Barta's bound for the Heisenberg model on a 14-site fragment of the honeycomb lattice

For 14 spins 1/2, H = Σ Sᵢ·Sⱼ over 14 bonds: 1–3, 2–6, 3–7, 4–5, 4–8, 5–9, 6–10, 7–8, 8–11, 9–10, 9–12, 11–12, 11–13, 12–14. Bound the lowest energy E with total Sᶻ = 0, and the step from E to the lowest energy with Sᶻ = 1.

Bounds are rounded outwards (lower ones down, upper ones up) unless marked “about”. Errors and the step's range come from the printed bounds.

Rotating the sublattice {1,4,6,7,9,11,14} by π about z (Marshall) makes every exchange element −1/2, so E ≥ min Hψ/ψ for any ψ > 0 on the 3432 configurations with 7 spins down. By Lieb–Mattis the ground state has spin (7 − 7)/2 = 0, so E is its energy. If a counts antiparallel bonds, ψ = 1 has Hψ/ψ = 3.5 − a. As a is at most 14 and averages 14×2×7×7/(14×13) = 98/13, −10.5 ≤ E ≤ −4.038.

Take ψ = tᵃ with t = 1.38. Exchanging an antiparallel bond's spins adds −½t^(the change in a) to the diagonal energy. The worst configuration at each a:
a | configurations | down spins of the worst | Hψ/ψ
14 | 2 | {2,3,5,8,10,12,13} | −3.5 − ½(2t⁻¹ + 5t⁻² + 4t⁻³ + 3t⁻⁴) ≥ −6.712
13 | 4 | {1,2,5,8,10,12,13} | −3 − ½(t + 2t⁻¹ + 4t⁻² + 3t⁻³ + 3t⁻⁴) ≥ −6.450
12 | 44 | {1,4,6,7,9,12,13} | −2.5 − ½(3 + 6t⁻¹ + 3t⁻²) ≥ −6.962
11 | 112 | {1,2,4,7,9,12,13} | −2 − ½(2t + 3 + 4t⁻¹ + 2t⁻²) ≥ −6.855
10 | 314 | {2,3,4,7,9,12,13} | −1.5 − ½(4t + 3 + 2t⁻¹ + t⁻²) ≥ −6.748
9 | 572 | {1,2,5,7,9,11,12} | −1 − ½(t³ + 2t² + t + 2 + 2t⁻¹ + t⁻²) ≥ −6.896
8 | 692 | {2,3,5,7,9,12,13} | −0.5 − ½(2t³ + t² + 2t + 3) ≥ −6.961
7 | 676 | {2,3,5,7,9,10,13} | −½(t⁴ + t³ + 2t² + t + 1 + t⁻¹) ≥ −6.585
6 | 578 | {1,4,6,8,10,11,13} | 0.5 − ½(t⁴ + 2t³ + t² + 2t) ≥ −6.274
5 | 296 | {1,3,4,5,9,10,13} | 1 − ½(t⁴ + t³ + 3t²) ≥ −4.985
4 | 104 | {2,4,5,6,8,11,13} | 1.5 − ½(t⁴ + 2t³ + t²) ≥ −3.894
3 | 36 | {2,4,5,6,9,10,13} | 2 − ½(t⁴ + t³ + t²) ≥ −2.080
2 | 2 | {1,3,4,7,8,11,13} | 2.5 − ½(t⁴ + t²) ≥ −0.266
So E ≥ −6.962. Raising t worsens the row a = 8, and lowering it a = 12. Numerically, those values of a hold 4.5% and 23% of the true state's weight.

For comparison, H is the sum of the stars of 1, 2 and 3 bonds around {1,4,6,7,9,11,14}, with the minima −(1 + 2)/4, −(2 + 2)/4 and −(3 + 2)/4, so E ≥ −2×0.75 − 3×1 − 2×1.25 = −7.

The eigenvector certifies −6.11071 ≤ E ≤ −6.11070. Barta's and Rayleigh's bounds, each optimized, with parameters counted after symmetry and errors relative to that upper end:
  tᵃ (1 parameter): −6.962 (14%) and −5.711 (6.5%)
  a factor per bond (8 parameters): −6.549 (7.2%) and −5.948 (2.7%)
  + pairs at distance 2 (17 parameters, 0.3 s): −6.465 (5.8%) and −6.007 (1.7%)
  + all pairs (42 parameters, 0.5 s): −6.253 (2.3%) and −6.087 (0.39%)
Rayleigh's best t is about 1.650, and at its unrounded value Barta's bound is about −10.7.

With 6 spins down, such functions give [−6.037, −5.813]. So by them alone the singlet–triplet gap lies between −6.037 + 6.087 = 0.05 and −5.813 + 6.253 = 0.44. That sector's eigenvector certifies [−5.83431, −5.83430], and the two eigenvectors narrow the difference to [0.27639, 0.27641].